Frustrating spins 1/2 on a 10-site fragment of the body-centred cubic lattice

All 10 sites have spin s = 1/2. H = Σ J Sᵢ·Sⱼ over 15 bonds:
J = 1 on 2–7, 3–7, 4–7, 7–8, 7–9, 7–10
J = −1 on 1–3, 2–5, 6–8
J = x on 1–2, 1–4, 3–6, 5–8, 5–9, 6–10
As x rises from 0, bound the first point x* at which the ground state's total spin changes.

Bounds are rounded outwards (lower ones down, upper ones up), and the intercepts and slopes of the states' lines are rounded up. Percentages come from the printed bounds.

Write H = A + xB. For x ≤ 0, Lieb–Mattis applies to the sublattices {1…6,8,9,10} and {7}, of spins 9×1/2 = 9/2 and 1/2, so S = 4. Let E be the lowest energy with S = 4, and F that of the other 5 sectors. Certified diagonalization (<0.1 s) gives, at x = 0:
S | multiplets | energy ≥ | slope ⟨B⟩ ≤
0 | 42 | −1.841 | −1.153
1 | 90 | −2.097 | −0.846
2 | 75 | −2.328 | −0.481
3 | 35 | −2.538 | 0.388
4 | 9 | −2.723 | 1.450
5 | 1 | 0.749 | 1.501

Split B into solvable pieces, with S(…) summing spins:
  S₁·S(2,4) ≥ −(1/2)×(1 + 1) = −1; likewise S₅·S(8,9) and S₆·S(3,10)
So B ≥ −3×1 = −3. By Weyl, F ≥ −2.538 − 3x while E's state at x = 0 gives E ≤ −2.722 + 1.45x, so x* ≥ 0.184/4.45 ≥ 0.0413.

E and F are concave, so they lie above their chords and below their states' lines ⟨A⟩ + x⟨B⟩. The spin holds while one of E's lines is under F's chords, and has changed once one of F's lines is under E's chords. A coarse scan first finds the spin changed at x = 0.5, so start there.
x = 0.5: E ≥ −2.004 with line −2.715 + 1.426x, and F ≥ −3.236 (S = 1) with line −1.88 − 2.71x.
  −2.722 + 1.45x minus F's chord is −0.184 at 0 and 1.239 at 0.5, so x* ≥ 0.5×0.184/1.423 ≥ 0.064.
  S = 3's line from x = 0, −2.537 + 0.388x, minus E's chord is 0.186 at 0 and −0.339 at 0.5, so x* ≤ 0.5×0.186/0.525 ≤ 0.18.
x = 0.1: E ≥ −2.578 with line −2.722 + 1.446x, and F ≥ −2.505 (S = 3) with line −2.531 + 0.273x.
  [0, 0.1] is safe: at worst, at 0.1, −2.577 < −2.505.
  −2.722 + 1.446x minus F's chord is −0.0724 at 0.1 and 1.237 at 0.5, so x* ≥ 0.1 + 0.4×0.0724/1.3094 ≥ 0.122.
  −2.531 + 0.273x minus E's chord is 0.0743 at 0.1 and −0.3905 at 0.5, so x* ≤ 0.1 + 0.4×0.0743/0.4648 ≤ 0.164.
x = 0.18: E ≥ −2.463 with line −2.721 + 1.443x, and F ≥ −2.486 (S = 3) with line −2.522 + 0.209x.
  −2.722 + 1.446x minus F's chord is −0.0724 at 0.1 and 0.02428 at 0.18, so x* ≥ 0.1 + 0.08×0.0724/0.09668 ≥ 0.1599.
  −2.522 + 0.209x minus E's chord is 0.0769 at 0.1 and −0.02138 at 0.18, so x* ≤ 0.1 + 0.08×0.0769/0.09828 ≤ 0.1626.
x = 0.161: E ≥ −2.4895 with line −2.7217 + 1.4431x, and F ≥ −2.4895 (S = 3) with line −2.5252 + 0.2222x.
  −2.7217 + 1.4431x minus F's chord is −0.07239 at 0.1 and 0.0001391 at 0.161, so x* ≥ 0.1 + 0.061×0.07239/0.0725291 ≥ 0.1608.
  −2.5252 + 0.2222x minus E's chord is 0.0000742 at 0.161 and −0.022204 at 0.18, so x* ≤ 0.161 + 0.019×0.0000742/0.0222782 ≤ 0.1611.

So 0.1608 ≤ x* ≤ 0.1611. The width is 0.19% of the lower end, and Weyl's bound reached 26% of that end. To first order in x, S = 3 would cross at (−2.538 + 2.723)/(1.45 − 0.388) ≈ 0.174. Classical spins start to cant near 0.161. Further diagonalization finds a ground state with S = 3 at x = 0.162; S = 1 at x = 0.5, 1, 1.5, 2, 3, 5 and 10.